Contact forces on a line: energy bounds for AAABC with masses 1 : 2 : 1

Particles on a continuous line, at zero total momentum, have H = Σpᵢ²/2mᵢ − Σgᵢⱼ δ(xᵢ − xⱼ), with ħ = 1, masses m_A = 1, m_B = 2 and m_C = 1, and couplings g_AA = −1, g_AB = 1, g_AC = 1 and g_BC = 1. Like particles are bosons. Bound the bottom E of the spectrum of AAABC, and test its stability.

Bounds given as decimals are rounded outwards (lower ones down, upper ones up), and decimal values of ε down. Percentages come from the printed numbers.

Pairs. If the kinetic energy is shared out as Σaᵢⱼpᵢⱼ², with pᵢⱼ conjugate to xᵢ − xⱼ, each attractive pair contributes at least −g²/4a. With μ the reduced mass, the naive a = 1/(8μ) drops the pairs' overall motion, and Hall and Post's a = (mᵢ + mⱼ)/(2μΣm) does not. Their optimized version also mixes spectators' momenta into each pᵢⱼ (particles are numbered alphabetically). Percentages are gaps to the best upper bound, relative to its size.
The attractive pairs AB, AC and BC get a = (3/16, 1/4, 3/16) and E ≥ 3 × (−4/3) + 3 × (−1) − 4/3 = −25/3 (337%), or a = (3/8, 1/3, 3/8) and E ≥ 3 × (−2/3) + 3 × (−3/4) − 2/3 = −59/12 (158%). With p₁₄ = (p₁ − p₄)/2 − (5/18)(p₂ + p₃) − (5/24)p₅, p₁₅ = (p₁ − p₅)/2 − (1/6)(p₂ + p₃) − (3/28)p₄ and p₄₅ = (p₄ − p₅)/2 + (1/9)(p₁ + p₂ + p₃), the shares can be a = (0.45441, 0.50565, 0.39990), rounded down, and E ≥ −3.759 (97%).

Orderings. Cut space into the orderings of the particles, and split each contact's g into shares y and y′ for the two orderings that meet there. In one ordering, give the particles numbers u that step up by y from left to right. Completing the squares |∂ᵢΨ + 2mᵢuᵢΨ|², with Σmu shifted to 0, absorbs those shares and leaves the energy ε = −2[Σmu² − (Σmu)²/Σm], so E ≥ min ε. One choice is y = g/2. Another is Barta's, 2mᵢuᵢ = −∂ᵢ ln ψ for ψ = exp(−Σκᵢⱼ|xᵢ − xⱼ|) with κ = μg, and then ε is ψ's local energy. Mirror images are counted together.
Here κ = −1/2 (AA), 2/3 (AB), 1/2 (AC) and 2/3 (BC).
ordering | ε for y = g/2 | 2mu from ψ | its ε
AAABC | −17/12 | −1/6, −7/6, −13/6, 4/3, 13/6 | −35/6
AAACB | −5/3 | −1/6, −7/6, −13/6, 5/6, 8/3 | −31/6
AABAC | −8/3 | −1/6, −7/6, 0, −5/6, 13/6 | −61/18
AABCA | −8/3 | −1/6, −7/6, 0, 7/6, 1/6 | −25/18
AACAB | −11/3 | −1/6, −7/6, −1/6, −7/6, 8/3 | −19/6
AACBA | −11/4 | −1/6, −7/6, −1/6, 4/3, 1/6 | −7/6
ABAAC | −17/12 | −1/6, −4/3, 1/6, −5/6, 13/6 | −19/6
ABACA | −65/12 | −1/6, −4/3, 1/6, 7/6, 1/6 | −7/6
ACAAB | −5/3 | −1/6, −7/6, −1/6, −7/6, 8/3 | −19/6
BAAAC | −1 | −8/3, 7/6, 1/6, −5/6, 13/6 | −31/6
Halving is limited by ABACA, where u = (0, 1/2, 1, 3/2, 2) and E ≥ −2[31/4 − (11/2)²/6] = −65/12 (184%). Barta's choice is limited by AAABC, and gives E ≥ −35/6 (206%).

Best shares. Maximizing min ε, with y + y′ ≥ g at each contact, is a convex problem, whose solution is rounded here. The last column compares its multipliers with the orderings' probabilities in the best one-term trial state, each rounded so that they add up to 1.
ordering | y | ε | probability
AAABC | −0.22, −0.5, 0.84, 0.58 | −2.172 | 0.108 / 0.047
AAACB | −0.26, −0.5, 0.81, 0.42 | −2.179 | 0.079 / 0.035
AABAC | −0.5, 0.44, 0.16, 0.83 | −2.209 | 0.115 / 0.082
AABCA | −0.5, 0.62, 0.51, 0.17 | −2.176 | 0.161 / 0.227
AACAB | −0.5, 0.31, 0.19, 0.67 | −2.227 | 0.080 / 0.055
AACBA | −0.5, 0.49, 0.49, 0.33 | −2.205 | 0.148 / 0.203
ABAAC | 0.12, 0.56, −0.5, 1.03 | −2.197 | 0.080 / 0.073
ABACA | 0.18, 0.38, 0.51, −0.03 | −2.150 | 0.123 / 0.203
ACAAB | −0.06, 0.69, −0.5, 0.82 | −2.192 | 0.061 / 0.055
BAAAC | 0.88, −0.5, −0.5, 1.06 | −2.192 | 0.045 / 0.020
So E ≥ −2.227, and with six decimals in y, E ≥ −2.188 (15%, 0.1 s).

Upper bounds. The state exp(−Σ c × gap between neighbours) is continuous if each rate c depends only on the two groups that the gap separates, and an ordering then has weight Π1/c, as does its mirror image.
Barta's ψ has c = 1/6 (A|AABC), 8/3 (B|AAAC), 13/6 (C|AAAB), 4/3 (AA|ABC), 3/2 (AB|AAC), 4/3 (AC|AAB) and 7/2 (BC|AAA), and the weighted mean of its ε gives E ≤ −1.490. Rates (0.65, 2.4, 1.8, 1.7, 1.9, 1.7, 3) give −1.879, and a sum of six such terms gives −1.907 (3.2 s).

Result. The same method bounds the fragments, whose energies are the break-up thresholds. For the whole cluster, −2.188 ≤ E ≤ −1.907. The thresholds obey E(AABC) ≥ −1.811, E(ABC) + E(AA) ≥ −1.223, E(AAB) + E(AC) ≥ −0.786 and E(AAC) + E(AB) ≥ −0.778, and the rest are no lower than the last, so AAABC is stable by at least 0.096.